Twelve electrons in a two-dimensional parabolic dot

N = 12 electrons have H = Σ½(pᵢ² + rᵢ²) + ΣV(rᵢⱼ) on ℝ², in oscillator units, with V = 0.25/r for each of 66 pair distances r. The ratio of the oscillator length to the effective Bohr radius is thus 0.25. E is the ground-state energy.

Bounds are rounded outwards (lower ones down, upper ones up), and the constants in the tangent and Onsager bounds in the safe direction. Gaps come from the printed numbers.

Filling shells gives 2 × 1 + 4 × 2 + 6 × 3 = 28 for V = 0, of which 27 is internal. Keeping fractions x of the internal kinetic energy and y of the trap leaves 27√(xy).

Tangent: convexity in r² gives 1/r ≥ 3/(2 × 2.35) − r²/(2 × 2.35³). Over 66 pairs that uses 12 × 0.25/2.35³ ≤ 0.23117 of the trap, so E ≥ 1 + 27√0.76883 + 24.75/2.35, at least 35.20.

Pairs: give them 0.05 of the kinetic energy and 0.29 of the trap, as 0.1p²/12 + 0.29r²/24 + 0.25/r each. Its levels are certified to be at least 0.1893 if even and 0.1912 if odd, and the Young diagram [2⁶] allows the most even pairs, (66 − 24)/2 = 21. So E ≥ 1 + 27√(0.95 × 0.71) + 21 × 0.1893 + 45 × 0.1912 ≥ 35.75. Giving them everything, as Hall and Post do, yields 30.89.

Onsager: centre a countercharge 12 on the centre of mass, ρ = 0, with surface density ∝ √(3.15² − ρ²). In the plane its potential is at least 9π(1 − ρ²/19.845)/3.15, and its self-energy is 43.2π/3.15. Spreading each electron on a sphere of radius 3.15/√36 costs at most √36/3.15. As field energy is positive, ΣV + 0.22616 × ½Σρᵢ² ≥ 0.25 × (64.627 − 22.858) up to rounding, so E ≥ 1 + 27√0.77384 + 10.442, at least 35.19.

From above, take the closed-shell determinant at internal frequency Ω. By relative quanta q, with 1/r in units of √(πΩ/2):
q | pairs | ⟨1/r⟩ | product
0 | 87/8 | 1 | 10.875
1 | 63/2 | 1/2 | 15.750
2 | 33/4 | 1/2 | 4.125
3 | 27/2 | 3/8 | 5.063
4 | 15/8 | 3/8 | 0.703
The sum is 36.516, so the energy is 1 + 13.5(Ω + 1/Ω) + 11.442√Ω, and Ω = 0.83 gives E ≤ 38.90.

Relative to the shift 38.90 − 28, the gaps are 34% for the tangent, 29% for pairs and 34% for Onsager, so 35.75 ≤ E ≤ 38.90.

For other N:
N | free | tangent point | tangent bound | radius | Onsager | Ω | upper
6 | 10 | 2 | 11.92 | 2.85 | 11.51 | 0.86 | 12.94
11 | 25 | 2.35 | 31.08 | 3.1 | 30.92 | 0.83 | 34.21
13 | 32 | 2.45 | 40.29 | 3.2 | 40.45 | 0.83 | 44.58
24 | 80 | 2.85 | 105.31 | 3.6 | 109.36 | 0.8 | 118.60